27 particles with the Coulomb repulsion 1/r in a periodic 2D cell

27 identical classical particles lie in a periodic cell of area 27, which is a 1 : 2 rectangle. They and their images interact by v(r) = 1/r, in a uniform neutralizing background. Enclose e₀, the least value of the energy per particle e.

Bounds, including those on the frustration, are rounded outwards (lower ones down, upper ones up) after allowing for numerical error, which can move even a round value. Gaps come from the printed bounds.

The edges are 3.674, 7.348, and the wave exp(2πik·x) with indices (n₁ n₂) has k² = q/54, where q = 4n₁² + n₂². Take Ewald's split v = s + w with s = erfc(√π r)/r, and let a hat denote the Fourier transform. Then e = b + ½ Σ s(r) + ½ Σ m ŵ(k). The first sum is over a particle's partners and images, averaged over particles, and the second over k ≠ 0, with m = |Σ exp(2πik·x)|²/729. The constant is b = [−ŝ(0) − w(0)]/2 = −2. Both sums are nonnegative, so e₀ ≥ −2.0001.

A Bravais lattice fits if its reciprocal basis has integer indices with determinant ±27. The best found are:
basis | q | first three r (partners) | ½ Σ s | ½ Σ m ŵ | e, at most
(1 7) (4 1) | 53, 65 | 0.991 (2), 1.097 (2), 1.155 (2) | 0.02187 | 0.02187 | −1.95626
(3 4) (3 −5) | 52, 61 | 0.981 (2), 1.063 (2), 1.225 (2) | 0.023203 | 0.023203 | −1.95359
(3 3) (3 −6) | 45, 72 | 0.913 (2), 1.155 (2), 1.225 (2) | 0.0293 | 0.0293 | −1.9414
(3 −3) (1 8) | 45, 68 | 0.913 (2), 1.122 (2), 1.284 (2) | 0.0297 | 0.0297 | −1.9406
None of 304 numerical descents beats the first.

Following Delsarte and Yudin, move a function g(x) = Σ g_k cos(2πk·x)/27 from the first sum to the second. Both stay nonnegative if g lies below s summed over images and g_k ≥ −ŵ(k), and the bound rises by [g₀ − g(0)]/2. Linear programs find g, and Taylor bounds on boxes prove the inequality. Gaps are relative to the 0.0437 between b and the upper bound. Unused waves have g_k = 0, so their ½ Σ m ŵ is dropped, which is listed for the best trial on the same scale. The relaxed (dual) optimum can give an unused wave an impossible m ≤ −0.002, and the first with k² < 5.5 is named.
q up to | waves | lower bound | gap | dropped | violated | seconds
17 | 28 | −1.9960 | 91% | 50% | m(1 4) = −0.34 | 0.2
36 | 54 | −1.9835 | 62% | 50% | m(3 1) = −0.16 | 0.2
53 | 88 | −1.9807 | 56% | 20% | m(4 1) = −0.051 | 0.2
117 | 190 | −1.96001 | 8.6% | under 0.1% | m(0 11) = −0.017 | 0.4
181 | 286 | −1.95963 | 7.7% | under 0.1% | m(4 11) = −0.095 | 0.6
272 | 436 | −1.95960 | 7.6% | under 0.1% | m(7 9) = −0.0081 | 0.7
So −1.95960 ≤ e₀ ≤ −1.95626.

Some waves of the best certificate, with m averaged over those related by symmetry (uncertified; 0 means zero within the solvers' tolerance):
indices | number | q | k | ŵ | ŵ + g_k | m, relaxed | m, trial
(0 1) | 2 | 1 | 0.136 | 5.39 | 5.38 | 0 | 0
(0 2) | 2 | 4 | 0.272 | 1.82 | 1.81 | 0 | 0
(1 0) | 2 | 4 | 0.272 | 1.82 | 1.81 | 0 | 0
(1 6) | 4 | 40 | 0.861 | 0.0360 | 0.0120 | 0 | 0
(3 2) | 4 | 40 | 0.861 | 0.0360 | 0.0103 | 0 | 0
(2 5) | 4 | 41 | 0.871 | 0.0332 | 0.00979 | 0 | 0
(3 3) | 4 | 45 | 0.913 | 0.0242 | 0.0038 | 0 | 0
(0 7) | 2 | 49 | 0.953 | 0.0178 | 0.0025 | 0 | 0
(2 6) | 4 | 52 | 0.981 | 0.0142 | 0 | 0.13 | 0
(3 4) | 4 | 52 | 0.981 | 0.0142 | 0.00016 | 0 | 0
(1 7) | 4 | 53 | 0.991 | 0.0131 | 0 | 0.057 | 0.50
(3 5) | 4 | 61 | 1.063 | 0.00726 | 0 | 0.12 | 0
(0 8) | 2 | 64 | 1.089 | 0.00584 | 0 | 0.060 | 0
(4 0) | 2 | 64 | 1.089 | 0.00584 | 0 | 0.70 | 0
(2 7) | 4 | 65 | 1.097 | 0.00543 | 0 | 0.70 | 0
(4 1) | 4 | 65 | 1.097 | 0.00543 | 0 | 0.11 | 0.50
(1 8) | 4 | 68 | 1.122 | 0.00438 | 0.00021 | 0 | 0
(4 2) | 4 | 68 | 1.122 | 0.00438 | 0 | 0.021 | 0
(3 6) | 4 | 72 | 1.155 | 0.00329 | 0.0014 | 0 | 0.50
(4 3) | 4 | 73 | 1.163 | 0.00306 | 0.00041 | 0 | 0
Over all waves, and from unrounded values, the trial's ½ Σ (ŵ + g_k) m is 42% of the gap, with 42% from (3 6), and its pairs' s − g is the rest.

The infinite triangular crystal has e = −1.960516. This cell provably frustrates it, by between 0.00091 and 0.0043 per particle.